Ground-state energy of a 1:1 mixture of vortices with Z = 1 and 5 in 2 dimensions

Classical vortices of the species P and Q, with charges Z = 1 and 5, fill a plane in the proportions 1:1. The pair energy is −Z_i Z_j ln r. A rigid background of charge density −1 neutralizes them, so a formula unit takes the area 6. Bound E₀, the infimum of the energy per formula unit PQ over all periodic arrangements, with any cell.

Bounds are rounded outwards (lower ones down, upper ones up). Gaps and other differences come from the printed bounds.

Spread each charge over a disc of radius a. That can only lower the repulsions, and the smeared system's field energy is nonnegative. Undoing the self-energy and the change in the background's attraction leaves (Z²/2)(ln a − 1/4) − πZa²/4 per particle (Onsager, Lieb and Narnhofer). With one radius for all, the best area is ΣZ²/ΣZ = 26/6, so a = 1.174 and E₀ ≥ −7.660 (bounds use the unrounded a). It's better to let each cover just the background that it neutralizes, which gives Z²(½ ln a − 3/8):
species | a | bound per particle | number
P | 0.56419 | −0.6611825 | 1
Q | 1.2616 | −6.4705749 | 1
The sum is E₀ ≥ −7.13176.

Neutral crystals can coexist as thick slabs, and their energies add. The table gives Ewald energies per particle. It has the pure crystals and the best compounds tried (overall or for this composition), whose free parameters are tuned within a range.
formula | structure type | if unmixed | change | value, at most
P | triangular | – | – | −0.6605587
Q | triangular | – | – | −6.4549809
PQ | checkerboard | −3.5577698 | −0.0039 | −3.5616797
PQ | alternating rows (b/a = 1.3) | −3.5577698 | 0.076 | −3.4819340
PQ | honeycomb | −3.5577698 | 0.11 | −3.4506776
PQ₂ | double rows (b/a = 3.73) | −4.5235068 | −0.0023 | −4.5257826
PQ₂ | snub square | −4.5235068 | −0.0014 | −4.5248906
P₂Q | double rows (b/a = 2.43) | −2.5920328 | 0.0037 | −2.5883806
The lowest combination with the right composition is PQ, with E ≤ −7.123359. Here PQ is p4mm with a = 2.449, P at (0, 0), Q at (1/2, 1/2). This state is 0.008401 above the better smearing bound. Overlaps account (from unrounded values) for 10.2% (P–Q) and 2.8% (Q–Q), and field energy for the rest.

More generally, replace each pair energy by a smooth h_ij(r) that is no larger. If the matrix of Fourier transforms ĥ_ij(k) is positive semidefinite, the sum of h over all pairs and self-pairs is a sum of squares over k, so keeping k = 0 alone gives E₀ ≥ [Σ n_i n_j ∫(h_ij − v_ij)/6 − Σ n_i h_ii(0)]/2, where n = 1, 1 and v_ij is the true pair energy. A semidefinite program takes h_ij as a Gaussian-smoothed pair energy plus a polynomial in r² times a Gaussian, and interval arithmetic verifies it. Its dual is the relaxed optimum, a set of neighbour shells (uncertified, and counted only above 0.02 neighbours) that no crystal need have. The uniform discs aren't among these functions, which is why a low degree can do worse. The table has the nearest shell of each kind of pair. Gaps are relative to ΣZ² = 26, the coupling of a formula unit.
method | P around P | Q around P | Q around Q | lower bound | gap | seconds (per Gaussian width)
one radius | – | – | – | −7.660 | 2.1% | –
own radii | – | – | – | −7.13176 | 0.032% | –
degree 3 | 3.88 at 1.15 | 2.61 at 1.81 | 6.21 at 2.52 | −7.1857 | 0.24% | 0.7
degree 7 | 1.32 at 1.08 | 3.35 at 1.75 | 4.43 at 2.44 | −7.12802 | 0.018% | 1.2
degree 15 | 1.14 at 1.06 | 3.35 at 1.74 | 4.33 at 2.43 | −7.124156 | 0.0031% | 2.4
degree 25 | 1.1 at 1.06 | 3.37 at 1.74 | 4.32 at 2.43 | −7.124062 | 0.0027% | 4.0
So −7.124062 ≤ E₀ ≤ −7.123359. For comparison, PQ has 4 P around P at 2.45, 4 Q around P at 1.73 and 4 Q around Q at 2.45.

Do the species mix? For one species with Z = 1 at density 1, the same method proves an energy ε of at least −0.66055872 per particle. By scaling, a fully separated state, whatever its crystals, has E ≥ Σ n Z²(ε + ¼ ln Z) ≥ −7.115540, and the pure crystals above give E ≤ −7.115539. The combination above is lower, so mixing saves between 0.007819 and 0.008523 per formula unit.